Sum-rule bounds on the Van Vleck susceptibility of phosphine oxide

Phosphine oxide, H₃PO, has P–O in that order along the threefold axis z, and one H in the yz plane. It has P–H = 1.43 Å, P–O = 1.49 Å and ∠HPO = 118°. Ĥ is the Coulomb Hamiltonian of 6 electrons (20 more are frozen) in 6 orbitals: 7a₁² 3e⁴ of Hartree–Fock (RHF) in aug-cc-pVDZ, and the 3 virtual combinations spanning their coupled response to a magnetic field along x. Its rounded integrals define a finite-basis problem, not the continuum one. Energies are in Eh, with totals counted from E(RHF) = −417.338 Eh. The Fock levels are 7a₁ −0.565 (74% on O), 3e −0.444 (75% on O), v₁ 0.296, v₂ 0.474 and v₃ 0.582. Percentages are uncertified weights of orbitals on sets of like atoms and, below, of vectors in excitations i → a of the RHF determinant (only the largest are listed).

ψ is the lowest of 95 ¹A′ states (in Cs). An excited state n, at ω above it, has strength s = |⟨n|L_x|ψ⟩|², with the electrons' angular momentum taken about the centre of nuclear charge. Bound ξ_xx = ½Σs/ω in atomic units, from the sums m_k = Σsωᵏ, which are expectation values in ψ, and a sharp floor under ω. Bounds are rounded outwards. Widths are taken from the printed bounds; other table entries, intermediate steps and diagnostics use unrounded values.

L_x takes ψ into 94 excited ¹A′ states, as 42% 3e → v₁, 28% 3e → v₂ and 27% 7a₁ → v₃. The lowest (99% 3e → v₁) has ω ≥ Δ = 0.454. Both ψ and Δ come from an untimed diagonalization, and are then verified. The sums are m₀ = 11.7105, m₁ = 7.53130, m₂ = 5.20938 and m₃ = 3.86429. Putting every ω at Δ gives Unsöld's ξ_xx ≤ ½m₀/Δ = 5.8552/0.454 ≈ 12.9. The mean is a₁ = m₁/m₀ = 0.64313, so by convexity ξ_xx ≥ 5.8552/0.64313 ≈ 9.10. With the variance b₁² = m₂/m₀ − a₁² ≈ 0.03124, the worst case is a 2×2 matrix with elements a₁, b₁ and a* that has one level at Δ. That needs a* = 0.454 + 0.03124/(0.64313 − 0.454) ≈ 0.6192, so ξ_xx ≤ 5.8552/(0.64313 − 0.03124/0.6192) ≈ 9.88. From m₃ the true element is a₂ ≈ 0.7620, and 5.8552/(0.64313 − 0.03124/0.7620) ≈ 9.724 is a lower bound again. In general the sums through m_2k fix k Lanczos steps, and ξ_xx = ½m₀/(a₁ − b₁²/(a₂ − b₂²/…)). As the derivatives of 1/ω alternate in sign, this is too low when cut off after a_k (Gauss), and too high when closed by the a* that puts a pole at Δ (Radau):
k | a_k | b_k | a* | ξ_xx ≥ | ≤ | width/middle
1 | 0.6431 | 0.1767 | 0.6192 | 9.10 | 9.88 | 8.2%
2 | 0.7620 | 0.3040 | 1.101 | 9.724 | 9.807 | 0.85%
3 | 1.412 | 0.4140 | 1.007 | 9.7868 | 9.7965 | 0.099%
4 | 1.661 | 0.8246 | 1.493 | 9.7923 | 9.7947 | 0.025%

The 4 steps take 0.5 ms. At k = 2, Gauss puts the rounded strengths 7.72 at 0.516 and 3.99 at 0.889, and Radau 4.88 at 0.454, 6.59 at 0.760 and 0.24 at 1.293. The uncertified spectrum's main lines are 4.47 at 0.455 (99% 3e → v₁), 2.81 at 0.635 (98% 3e → v₂) and 4.18 at 0.834 (97% 7a₁ → v₃). Radau's pole at Δ gives 55% of its bound, and the real level 50% of ξ_xx. The upper side has 15% of the unrounded slack.

For comparison, coupled Hartree–Fock with all electrons and all of aug-cc-pVDZ gives ξ_xx = 15.7 (uncertified).